10 repelling beads joined by 12 springs into two beads bridged by strands of 3, 3, 3 and 3 springs

Classical beads a to j move in three dimensions. Each of the springs ab, af, ah, aj, bc, cd, de, dg, di, ef, gh, ij has the energy r²/2, and each of the 45 pairs of beads adds 1/r, r being their distance. Springs can cross. Enclose the lowest energy E₀.

Bounds are rounded outwards (lower ones down, upper ones up), the best c down, and energies in other dimensions up. Unless stated otherwise, gaps come from the printed bounds.

For any w > 0, 1/r ≥ m(w) − wr²/2 with m = (3/2)w^(1/3), and equality at w = 1/r³. Giving each pair a weight w leaves Σ m(w) plus a quadratic form in the positions, with the matrix Ω = L − L(w), where L is the springs' graph Laplacian and L(w) that of the weights. So Ω ⪰ 0 proves E₀ ≥ Σ m(w).

Equal weights. The degrees are 4, 2, 2, 4, 2, 2, 2, 2, 2, 2, and det(λ − L) = λ(λ − 1)³(λ − 3)³(λ − 5)(λ² − 7λ + 8). Its lowest nonzero root, 1, must cover the eigenvalue 10w of L(w), so w = 0.1 and E₀ ≥ 31.33.

Paths. There are 12, 20, 13 pairs at graph distances D = 1, 2, 3. Try w = c/D³. By Cauchy–Schwarz a pair's r² is at most D times the sum of r² along a shortest path, so it loads each spring there by c/D², shared equally among such paths. The loads, divided by c, are
ab af ah aj cd de dg di: 1 + 4/4 + (13/4)/9 = 2.3611
bc ef gh ij: 1 + 2/4 + (13/4)/9 = 1.8611
Loads up to 1 keep Ω ⪰ 0, so c ≈ 0.4235. The unrounded c gives m ≈ 1.1265, 0.5632, 0.3755 and E₀ ≥ 29.66. Testing Ω directly allows c = 0.5639, for 32.63.

Free weights. E is convex in the Gram matrix of the beads, so its minimum in 9 dimensions is easy to find, and its unrounded distances give the best w, here rounded down.
pairs | D | r | w | m | r in 3D
ab af ah aj cd de dg di | 1 | 1.442 | 0.333 | 1.0397 | 1.45
bc ef gh ij | 1 | 1.251 | 0.51 | 1.1984 | 1.26
ac ae ag ai bd df dh dj | 2 | 2.125 | 0.104 | 0.7054 | 2.13
bf bh bj ce cg ci eg ei fh fj gi hj | 2 | 2.284 | 0.0839 | 0.6567 | 1.99–2.81
ad | 3 | 1.949 | 0.135 | 0.7695 | 1.95
be bg bi cf ch cj eh ej fg fi gj hi | 3 | 2.604 | 0.0566 | 0.5759 | 2.35–3.08
Ω has the diagonal 2.117, 0.632, 0.632, 2.117, 0.632, 0.632, 0.632, 0.632, 0.632, 0.632, and exact elimination finds only the positive pivots 2.12, 0.421, 0.130, 0.02, 0.366, 0.001, 0.276, 0.001, 0.007. So E₀ ≥ 34.31. Weights of 14 digits (<0.01 s) give 34.32, and with the best of 150 descents in 3D,
34.32 ≤ E₀ ≤ 34.67.

Relative to the upper bound, the gap is 9.6% with equal weights, 14% with paths, 5.9% with the best c and 1.0% with free weights. The relaxed optimum spans 4 dimensions (numerically), with Σx² = 5.22, 5.22, 5.22, 5.03 along its principal axes. The trial has Σx² = 7.90, 7.90, 5.09. Of the gap, from unrounded values, under 0.1% is the quadratic form Ω, and the tangents lose over 99.9%, led by the rows of bf (65.6%) and be (34.2%). The best energies found in 1D (48.28) and in 2D (36.85) obey the same bound.